Closed-walk bounds for the Kitaev model on a modulated honeycomb lattice, K = (3, 1)

Spins 1/2, with their three Pauli matrices Γ, sit on an infinite honeycomb lattice with a periodic pattern of couplings. Its 2D cell has eight sites (A1 to A6, B1, B2), and A4(0,−1) is A4 shifted by (0,−1) cells. Each cell's twelve bonds form two symmetry classes:
class 1, K₁ = 3: A1–B1, A2–B1, A3–B2, A4–B2, A5–B1, A6–B2 (making three-arm stars)
class 2, K₂ = 1: A1–A4(0,−1), A1–A6, A2–A3, A2–A4(−1,0), A3–A5(0,1), A5–A6(−1,0) (making hexagons)
A site uses a different Γ for each of its bonds in H = Σ K ΓᵢΓⱼ. Bound the ground-state energy per site, e, without assuming a flux sector.

Bounds are rounded outwards (lower ones down, upper ones up). Gaps come from the printed bounds.

Kitaev's mapping turns H into free Majorana fermions with conserved bond signs uᵢⱼ = −uⱼᵢ = ±1. For the best signs, e = −⟨|ε|⟩/2, averaged over the eigenvalues ε of Mᵢⱼ = iKuᵢⱼ. Row sums show |ε| ≤ 9. The moments μₙ = ⟨εⁿ⟩ count closed walks, and odd loops cancel against their reverses. Let w₁, w₂, w₃, w₄ be the mean product of iu around these loops, from −1 (π flux) to 1:
w₁: A1–A6–B2–A3–A2–B1, three hexagons a cell
w₂: A1–A6–A5(1,0)–A3(1,−1)–A2(1,−1)–A4(0,−1), one hexagon a cell
w₃: A1–A6–B2–A3–A2–B1–A5–A3(0,−1)–B2(0,−1)–A4(0,−1), six decagons a cell
w₄: A1–B1–A2–A3–B2–A6–A5(1,0)–A3(1,−1)–A2(1,−1)–A4(0,−1), six decagons a cell
With ΣK² = 11 at A1 and 27 at B1,
  μ₂ = 15
  μ₄ = 423
  μ₆ = 12651 + (729/2)w₁ + (3/2)w₂
  μ₈ = 386895 + 29160w₁ + 120w₂
  μ₁₀ = 12044835 + 1630530w₁ + 7830w₂ + 10935w₃ + 1215w₄

Cauchy–Schwarz gives e ≥ −√μ₂/2 ≥ −1.9365. An even polynomial that touches t = |ε| from above at 3/2 and 11/2 uses more:
  249381 + 140860t² − 4688t⁴ + 64t⁶ − 362208t = (2t − 3)²(2t − 11)²(229 + 56t + 4t²) ≥ 0.
Averaging gives 362208⟨|ε|⟩ ≤ 1188921 + 23328w₁ + 96w₂, which is at most 1212345, at w₁ = 1 and w₂ = 1. So e ≥ −404115/241472 > −1.6736.

For a trial sector, take u = 1 along each bond as listed, but −1 on A1–B1 and A2–A3, repeated in every cell. Then w₁ = 1, w₂ = 1, w₃ = 1 and w₄ = 1, and this sector has μ₄ = 423 and μ₆ = 13017. Hölder's inequality gives e ≤ −√(μ₂³/μ₄)/2 ≤ −1.4123, and polynomials under |ε| of degree 8, 12, 16, 20 and 60 give −1.4947, −1.5742, −1.5972, −1.6024 and −1.6212. An uncertified band sum is −1.6220.

Any even polynomial above |ε| on [0, 9] bounds e from below once every loop is given its worst flux. A linear program picks one of each degree, and Sturm's theorem checks it. The last two columns describe the uncertified optimum, and like the gap they use the loop relations.
degree | loop types | e ≥ | with loop relations | relative gap to −1.6212 | touches at t | w₁, w₂, w₃, w₄
2 | 0 | −1.9365 | −1.9365 | 19% | 3.9 | –
4 | 0 | −1.8524 | −1.8524 | 14% | 3.5, 9.0 | –
6 | 2 | −1.6720 | −1.6720 | 3.1% | 1.6, 5.6 | 1, 1
8 | 2 | −1.6608 | −1.6608 | 2.4% | 1.5, 5.5, 9.0 | 1, 1
10 | 4 | −1.6362 | −1.6362 | 0.93% | 1.2, 4.8, 5.9 | 1, 1, 1, 1
12 | 6 | −1.6353 | −1.6352 | 0.86% | 1.2, 4.7, 5.9, 9.0 | 1, 1, 1, 1
14 | 16 | −1.6322 | −1.6319 | 0.66% | 1.2, 3.8, 5.1, 6.0 | 1, 1, 1, 1
16 | 26 | −1.6318 | −1.6313 | 0.62% | 1.1, 3.5, 5.1, 6.0, 9.0 | 1, 1, 1, 1
18 | 68 | −1.6292 | −1.6264 | 0.32% | 1.0, 1.9, 4.7, 5.6, 6.1 | 1, 1, 1, 1
20 | 135 | −1.6291 | −1.6259 | 0.29% | 0.9, 1.9, 4.7, 5.6, 6.1 | 1, 1, 1, 1
The 9022 loop relations at degree 20 are among the linear inequalities that follow when two loops' signs fix that of a third.

The best lower bound is the table's entry for degree 20 with loop relations, from a separate polynomial that isn't printed. So −1.6259 ≤ e ≤ −1.6212. At degree 20 with the loop relations, w₁ ≤ 0.8 would force e ≥ −1.6209, so over 90% of those hexagons have zero flux; and w₂ ≤ −0.28 would force e ≥ −1.6211, so over 36% of those hexagons have zero flux; and w₃ ≤ 0.66 would force e ≥ −1.6210, so over 83% of those decagons have zero flux. The 0.0047 between the bounds is too wide for this energy argument to fix the sign of w₂. Only w₁, w₂ and w₃ were tested in this way.